Certified correlations of the spin-(2, 1) Heisenberg chain with biquadratic exchange

Each cell n ∈ ℤ has spins aₙ and bₙ of lengths 2 and 1 (ħ = 1), and

H = Σₙ [aₙ·bₙ + bₙ·aₙ₊₁ + 0.2 [(aₙ·bₙ)² + (bₙ·aₙ₊₁)²]].

Bound the mean of O = bₙ·bₙ₊₁, averaged over n, in every ground state, and then other correlations.

Bounds are rounded outwards (lower ones down, upper ones up). Widths come from the printed bounds.

The spectrum of O runs from −2 to 1. A matrix-product state of bond dimension χ = 48 has energy at most U = −2.1484 per cell. A ground state of H is a trial state for H + tΣₙO, so if that operator's energy is at least L(t), then t⟨O⟩ ≥ L(t) − U.

For t = 0.25, that operator is the sum of the translates of

K = 0.913 a₁·b₁ + 0.087 a₂·b₂ + b₁·a₂ + 0.206 (a₁·b₁)² − 0.006 (a₂·b₂)² + 0.2 (b₁·a₂)² + 0.25 b₁·b₂.

The lowest sectors of K begin at −1.999 for total spin 2, −2.0030 for 3 and −2.0035 for 4. So ⟨O⟩ ≥ (−2.004 + 2.1484)/0.25 ≥ 0.577.

Averaged over translations, any state's density matrix on the consecutive sites a₁, b₁, a₂, b₂, a₃, b₃ (written a₁…b₃) has equal marginals on its first and last four spins. Minimizing the energy over all such matrices, at round values of t picked with hindsight from the optimization below, gives:

t | L(t) | ⟨O⟩
−0.5 | −2.588 | ≤ 0.880
−0.2 | −2.3195 | ≤ 0.856
−0.1 | −2.2344 | ≤ 0.860
0.05 | −2.1132 | ≥ 0.704
0.1 | −2.0752 | ≥ 0.732
0.2 | −2.0069 | ≥ 0.707

With t optimized for each side (in places only coarsely), and shown rounded, the interval closes as follows. Each row rests on separate certificates, which are not printed. Widths are fractions of the operator's spectral range.

best cluster tried of each length, by L(0) | L(0) | best t found (lower, upper) | ⟨O⟩ | width | time
a₁…b₂ | −2.174 | 0.158, −3.1 | 0.632 to 0.997 | 12% | 0.1 s
a₁…a₃ | −2.163 | 0.2044, −0.34 | 0.656 to 0.887 | 7.7% | 0.5 s
a₁…b₃ | −2.1525 | 0.1049, −0.19 | 0.733 to 0.856 | 4.1% | 6 s

Without any U, a₁…b₃ allows −1.501 to 1; with U = −1.59999 (χ = 1), −0.365 to 1; with U = −2.1442 (χ = 2), 0.696 to 0.876; with U = −2.14778 (χ = 4), 0.727 to 0.859.

The same method bounds other means. The last two columns, from the density matrix that gives L(0) and from the trial state, are uncertified.

operator | spectral range | proved on a₁…b₃ | width | at L(0) | trial state
aₙ·bₙ | 5 | −2.474 to −2.335 | 2.8% | −2.406 | −2.395
(aₙ·bₙ)² | 8 | 6.380 to 6.909 | 6.6% | 6.650 | 6.602
aₙ·aₙ₊₁ | 10 | 3.385 to 3.670 | 2.9% | 3.539 | 3.454
bₙ·bₙ₊₁ | 3 | 0.733 to 0.856 | 4.1% | 0.798 | 0.759
aₙ·bₙ₊₁ | 5 | −1.686 to −1.305 | 7.6% | −1.525 | −1.369
aₙ·aₙ₊₂ | 10 | 2.888 to 3.670 | 7.8% | 3.539 | 3.011
bₙ·bₙ₊₂ | 3 | 0.429 to 0.855 | 14% | 0.798 | 0.544

These averages over n have consequences. The spins aₙ and bₙ are entangled for at least some n, as −2.335 < −2, the limit for separable states.